Lehmann's bounds on two ¹Σ⁺ and three ³Σ⁺ levels of BeHe⁴⁺ at R = 3 bohr

Two electrons move in the continuum around fixed nuclei: Be and He are a distance R apart, where R = 3. In atomic units Ĥ = h₁ + h₂ + 1/r₁₂, with h = −∇²/2 − 4/r_Be − 2/r_He. Energies omit the nuclear repulsion, 8/3 ≈ 2.667. The point group is C∞v, of whose rotations about the z axis only multiples of 45° are used to sort the states. In each of the sectors ¹Σ⁺ (totally symmetric) and ³Σ⁺, the levels are E₀ ≤ E₁ ≤ …, with each multiplet counted once. Enclose the lowest few together.

Energy bounds are rounded outwards (lower ones and ρ down, upper ones up), and certified gaps are rounded up. Heights above E₀ and their percentages come from the printed bounds.

The states of h below −1.18 are counted by the eigenvalues above 1 of its Birman–Schwinger kernel. Expanding that in 1300 Sturmians, with a bound on the rest, shows that eigenvalue number 19 is at most 0.946, so there are only 18: 8×σ + 4×π + δ. Gaussian orbitals |i⟩ approximate those, and 4×π + 8×σ + δ more allow for correlation. Bounds on their residuals prove h ≥ Σ eᵢ|i⟩⟨i| − 1.18(1 − P), where P projects on all 36. These are the main ones used below, with their radius about the centre of charge, their mean inverse distance from each kind of centre (which shows where they sit) and their e:

orbital | √⟨r²⟩ | ⟨1/r_Be⟩ | ⟨1/r_He⟩ | e
1σ | 1.09 | 4.00 | 0.33 | −8.668
2σ | 2.00 | 0.39 | 1.84 | −3.384
3σ | 1.40 | 0.94 | 0.66 | −2.793
4σ | 2.1 | 1.02 | 0.27 | −2.531
5σ | 2.2 | 0.58 | 0.68 | −1.541
6σ | 3.0 | 0.39 | 0.44 | −1.540

Without repulsion a configuration has its bare energy, the sum of its e. A state with an electron outside P is only known to lie above −8.668 − 1.18 = −9.848, a ceiling on every bound from these orbitals. Bazley's projection restores part of the repulsion: by Cauchy–Schwarz, 1/r₁₂ is at least the operator that is (Q r₁₂ Q)⁻¹ on a set Q of configurations and 0 elsewhere, so that replacement lowers every level.

Alone in Q, a configuration is lifted by 1/⟨r₁₂⟩, which is less than its true ⟨1/r₁₂⟩, while the others stay at their bare energies. The lowest few are:

sector | configuration | bare | ⟨r₁₂⟩ | bare + 1/⟨r₁₂⟩ | ⟨1/r₁₂⟩
¹Σ⁺ | (1σ)² | −8.668 − 8.668 = −17.336 | 0.5469 | −15.51 | 2.50
¹Σ⁺ | 1σ 2σ | −8.668 − 3.384 = −12.052 | 2.858 | −11.70 | 0.389
¹Σ⁺ | 1σ 3σ | −8.668 − 2.793 = −11.461 | 1.573 | −10.83 | 0.934
¹Σ⁺ | 1σ 4σ | −8.668 − 2.531 = −11.199 | 1.396 | −10.48 | 0.999
¹Σ⁺ | 1σ 5σ | −8.668 − 1.541 = −10.209 | 2.487 | −9.81 | 0.579
³Σ⁺ | 1σ 2σ | −8.668 − 3.384 = −12.052 | 2.861 | −11.70 | 0.381
³Σ⁺ | 1σ 3σ | −8.668 − 2.793 = −11.461 | 1.619 | −10.84 | 0.791
³Σ⁺ | 1σ 4σ | −8.668 − 2.531 = −11.199 | 1.439 | −10.50 | 0.833
³Σ⁺ | 1σ 5σ | −8.668 − 1.541 = −10.209 | 2.502 | −9.81 | 0.528
³Σ⁺ | 1σ 6σ | −8.668 − 1.540 = −10.208 | 3.194 | −9.89 | 0.378

That projection supplies a ρ ≤ Eₙ. Take the lowest n Ritz functions ψ of K correlated Gaussians, with upper bounds λ and residuals r = (Ĥ − λ)ψ. If their matrix of (Ĥ − x)(Ĥ − ρ) has k negative eigenvalues, then at least k levels lie between x and ρ, so Eₙ₋ₖ > x. That is Lehmann's bound. Even with half its kinetic energy, h is certified to stay above −18.5. So with T the electrons' kinetic energy and any s > 0, Ĥ + c ≥ (T + s)/2 for c = 37 + s/2. Dividing the product by Ĥ + c gives a weighted bound, in which (ρ + c)μ takes the place of ‖r‖² when x is near λ, for a certified μ ≥ 2⟨r|(T + s)⁻¹|r⟩. For comparison, "one by one" estimates the gap from applying that to single functions from the top down, each taking as its ρ the better of the result for the level above and Bazley's bound on it.

¹Σ⁺ has 16·17/2 (σ⊗σ) + 8·9/2 (π⊗π) + 2·3/2 (δ⊗δ) = 175 configurations. With Q made from the lowest orbitals:

orbitals | size of Q | E₀ ≥ | E₁ ≥ | E₂ ≥
1 | 1 | −15.508 | −12.052 | −11.461
2 | 3 | −15.507 | −11.702 | −11.461
3 | 6 | −15.485 | −11.696 | −11.199
5 | 7 | −15.481 | −11.696 | −11.199
8 | 13 | −15.452 | −11.695 | −10.757
12 | 25 | −15.444 | −11.693 | −10.731
18 | 47 | −15.433 | −11.692 | −10.723
27 | 90 | −15.378 | −11.690 | −10.695
36 | 175 | −15.138 | −11.689 | −10.648

Take n = 2, ρ = −10.648, s = 10 and c = 42. In brackets is each Ritz value's gap to its weighted lower bound, with both rounded outwards:

K | λ₀ | λ₁ | seconds
8 | −14.858 (1.810) | −11.577 (4.930) | 0.4
16 | −14.974 (0.284) | −11.662 (1.336) | 0.8
32 | −14.988 (0.031) | −11.6835 (0.1714) | 1.7
64 | −14.9901 (0.0020) | −11.6860 (0.0129) | 4.4
128 | −14.990254 (0.000059) | −11.68621 (0.00096) | 13
256 | −14.990257 (0.000014) | −11.68622 (0.00014) | 42

At K = 256, the certified gaps compare with the estimates from the matrix's diagonal alone:

level | ‖r‖²/(ρ − λ) | unweighted gap | μ(ρ + c)/(ρ − λ) | weighted gap | one by one
E₀ | 1.20/4.342257 ≈ 0.28 | 0.28 | 1.88×10⁻⁶·31.352/4.342257 ≈ 1.4×10⁻⁵ | 0.000014 | 1.7×10⁻⁵
E₁ | 1.01/1.03822 ≈ 0.97 | 0.98 | 4.11×10⁻⁶·31.352/1.03822 ≈ 0.00012 | 0.00014 | 0.00012

level | leading configurations (uncertified) | best enclosure | height above E₀
E₀ | (1σ)² 98% | [−14.990271, −14.990257] | —
E₁ | 1σ 2σ 97% | [−11.68636, −11.68622] | [3.303897, 3.304051] (±0.0023%)

³Σ⁺ has 16·15/2 (σ⊗σ) + 8·7/2 (π⊗π) + 2·1/2 (δ⊗δ) = 149 configurations. With Q made from the lowest orbitals:

orbitals | size of Q | E₀ ≥ | E₁ ≥ | E₂ ≥ | E₃ ≥
2 | 1 | −11.703 | −11.461 | −11.199 | −10.209
3 | 3 | −11.697 | −11.199 | −10.795 | −10.209
8 | 7 | −11.696 | −10.798 | −10.490 | −10.209
12 | 16 | −11.694 | −10.777 | −10.487 | −9.984
18 | 34 | −11.693 | −10.770 | −10.469 | −9.898
27 | 71 | −11.691 | −10.750 | −10.442 | −9.887
36 | 149 | −11.690 | −10.729 | −10.419 | −9.885

Take n = 3, ρ = −9.885, s = 10 and c = 42. In brackets is each Ritz value's gap to its weighted lower bound, with both rounded outwards:

K | λ₀ | λ₁ | λ₂ | seconds
12 | −11.591 (7.402) | −10.610 (5.557) | −10.292 (4.321) | 0.6
24 | −11.668 (1.229) | −10.696 (1.706) | −10.391 (1.199) | 1.1
48 | −11.6852 (0.1084) | −10.7205 (0.2119) | −10.4099 (0.2584) | 3.1
96 | −11.6877 (0.0067) | −10.7231 (0.0184) | −10.4120 (0.0221) | 8.2
192 | −11.68786 (0.00084) | −10.7233 (0.0024) | −10.4121 (0.0038) | 25
384 | −11.68788 (0.00012) | −10.72335 (0.00041) | −10.41218 (0.00058) | 91

At K = 384, the certified gaps compare with the estimates from the matrix's diagonal alone:

level | ‖r‖²/(ρ − λ) | unweighted gap | μ(ρ + c)/(ρ − λ) | weighted gap | one by one
E₀ | 1.24/1.80288 ≈ 0.69 | 1.7 | 6.25×10⁻⁶·32.115/1.80288 ≈ 0.00011 | 0.00012 | 0.00020
E₁ | 1.93/0.83835 ≈ 2.3 | 2.4 | 1.05×10⁻⁵·32.115/0.83835 ≈ 0.00040 | 0.00041 | 0.0011
E₂ | 1.52/0.52718 ≈ 2.9 | 2.0 | 9.31×10⁻⁶·32.115/0.52718 ≈ 0.00057 | 0.00058 | 0.00057

Unweighted, λ − ‖r‖²/(ρ − λ) is lower for the top function (about −13.31) than for the first (−12.38), and counting down from ρ gives the lowest bound to E₀.

level | leading configurations (uncertified) | best enclosure | height above E₀
E₀ | 1σ 2σ 98% | [−11.68800, −11.68788] | —
E₁ | 1σ 3σ 91% | [−10.72376, −10.72335] | [0.96412, 0.96465] (±0.027%)
E₂ | 1σ 4σ 92% | [−10.41276, −10.41218] | [1.27512, 1.27582] (±0.027%)